Forces and potentials from energy bounds for ¹A′ and ³A′ in LiH₂³⁺ (isosceles triangle with apex angle 90°, R = 1.25 bohr)

Two electrons move in the continuum around fixed nuclei: Li and H(2) are each a distance R from H(1), at an angle of 90°, where R = 1.25. In atomic units Ĥ = h₁ + h₂ + 1/r₁₂, with h = −∇²/2 − 3/r_Li − 1/r_H(1) − 1/r_H(2). Energies omit the nuclear repulsion, 1/1.25 + 3/1.25 + 3/1.768 ≈ 4.897. The point group is Cs, with Li at (0.56, 0, 0), H(1) at (−0.56, −0.56, 0) and H(2) at (−1.12, 0.56, 0). In each of the sectors ¹A′ (totally symmetric) and ³A′, the levels are E₀ ≤ E₁ ≤ …, with each multiplet counted once. What does an enclosure of E₀ prove about the exact state?

Bounds are rounded outwards (lower ones and ρ down, upper ones up), and the factor 2λ + 2c − s is rounded up. Relative widths come from the printed numbers.

Certified lower bounds on the levels of h include −5.894 (1a′), −3.145 (2a′), −2.424 (3a′) and −1.961 (4a′). Their sums bound the levels of Ĥ, as the repulsion is positive. Bazley's projection, 1/r₁₂ ≥ (Q r₁₂ Q)⁻¹ with Q spanned by the pairs of 28 orbitals, restores part of it:

sector | some low configurations without repulsion | Bazley's E₀ ≥ | Bazley's E₁ ≥
¹A′ | (1a′)² −11.788, 1a′ 2a′ −9.039, 1a′ 3a′ −8.318 | −10.211 | −8.213
³A′ | 1a′ 2a′ −9.039, 1a′ 3a′ −8.318, 1a′ 4a′ −7.855 | −8.347 | −7.635

A normalized ψ of K correlated Gaussians has λ = ⟨Ĥ⟩ and r = (Ĥ − λ)ψ. Even with half its kinetic energy, h is certified to stay above −11. So with T the electrons' kinetic energy and any s > 0, Ĥ + c ≥ (T + s)/2 for c = 22 + s/2. Given ρ ≤ E₁ and μ ≥ ⟨r|(Ĥ + c)⁻¹|r⟩, the weighted Temple inequality bounds λ − E₀ by ε = μ(ρ + c)/(ρ − λ). Where Bazley's bound on E₀ is closer, ε is the distance to that. The part χ of ψ orthogonal to the exact state lies above ρ and has ⟨χ|Ĥ − E₀|χ⟩ ≤ ε, so ‖χ‖² ≤ b = ε/(ρ − λ) and ⟨χ|T|χ⟩ ≤ τ = 2ε + (2λ + 2c − s)b. By hydrogen's inequality ⟨χ|1/r|χ⟩ ≤ ‖χ‖‖∇χ‖, its 1/r₁₂ is at most √(bτ), and its Σ1/r over both electrons twice that. For an operator A ≥ 0, √⟨A⟩ obeys the triangle inequality, so the exact mean lies between the two values (√⟨ψ|A|ψ⟩ ± √⟨χ|A|χ⟩)², once the larger is divided by 1 − b. Each step is rounded outwards, with μ covering the rounding of λ, and each ± has one more unit in its last digit for the rounding of the root before it.

¹A′ has ρ = −8.213, s = 5 and c = 24.5. Some smaller bases give:

K | λ | μ | ε | b | τ | √(T in ψ) ± √τ | exact T
32 | −10.0913 | 0.00131 | 0.0114 | 0.00607 | 0.168 | 2.672 ± 0.411 | [5.1, 9.6]
64 | −10.09182 | 0.000148 | 0.00129 | 0.000687 | 0.0190 | 2.672 ± 0.139 | [6.4, 8.0]
128 | −10.091878 | 1.43×10⁻⁵ | 0.000124 | 6.60×10⁻⁵ | 0.00183 | 2.6717 ± 0.0429 | [6.91, 7.37]

At K = 256 (31 s), λ = −10.0918833 and μ = 2.25×10⁻⁶. Rounding up, ε = 0.0000196, b = 0.0000196/1.8788833 = 1.05×10⁻⁵, τ = 2·0.0000196 + 23.82·1.05×10⁻⁵ = 0.000290 and √(bτ) = 5.52×10⁻⁵.

A | mean in ψ | its root ± √(bound in χ) | exact mean | relative width
T | 7.13812 | 2.6717 ± 0.0172 | [7.04, 7.24] | 2.8%
1/r₁₂ | 1.530921 | 1.23730 ± 0.00744 | [1.512, 1.550] | 2.5%
Σ1/r_Li | 5.27420 | 2.2966 ± 0.0107 | [5.225, 5.324] | 1.9%
Σ1/r_H(1) | 1.73973 | 1.3190 ± 0.0107 | [1.711, 1.769] | 3.3%
Σ1/r_H(2) | 1.19860 | 1.0948 ± 0.0107 | [1.175, 1.223] | 4.0%

³A′ has ρ = −7.635, s = 5 and c = 24.5. Some smaller bases give:

K | λ | μ | ε | b | τ | √(T in ψ) ± √τ | exact T
32 | −8.334 | 0.00429 | 0.013 | 0.0186 | 0.535 | 2.470 ± 0.733 | [3.0, 10.5]
64 | −8.3363 | 0.000529 | 0.0107 | 0.0153 | 0.440 | 2.470 ± 0.665 | [3.2, 10.0]
128 | −8.33658 | 7.29×10⁻⁵ | 0.00176 | 0.00251 | 0.0722 | 2.470 ± 0.270 | [4.8, 7.6]

At K = 256 (30 s), λ = −8.336606 and μ = 1.14×10⁻⁵. Rounding up, ε = 0.000275, b = 0.000275/0.701606 = 0.000392, τ = 2·0.000275 + 27.33·0.000392 = 0.0113 and √(bτ) = 0.00211.

A | mean in ψ | its root ± √(bound in χ) | exact mean | relative width
T | 6.1014 | 2.470 ± 0.108 | [5.5, 6.7] | 20%
1/r₁₂ | 0.66862 | 0.8177 ± 0.0461 | [0.59, 0.75] | 24%
Σ1/r_Li | 3.77765 | 1.9436 ± 0.0651 | [3.52, 4.04] | 14%
Σ1/r_H(1) | 2.07495 | 1.4405 ± 0.0651 | [1.89, 2.27] | 18%
Σ1/r_H(2) | 1.69869 | 1.3033 ± 0.0651 | [1.53, 1.88] | 21%

The total energy E is E₀ ∈ [λ − ε, λ] plus the centres' own [4.8970, 4.8971]. The virial theorem gives the force on a uniform stretch, −R dE/dR = E + ⟨T⟩:

state | E | E + ⟨T⟩ | dE/dR | the frame tends to
¹A′ | [−5.1950, −5.1947] | [1.8450, 2.0453] | [−1.64, −1.47] | expand
³A′ | [−3.4399, −3.4395] | [2.0601, 3.2605] | [−2.61, −1.64] | expand

The exact means are ordered as follows.
T: ³A′ < ¹A′
1/r₁₂: ³A′ < ¹A′
Σ1/r_Li: ³A′ < ¹A′
Σ1/r_H(1): ¹A′ < ³A′
Σ1/r_H(2): ¹A′ < ³A′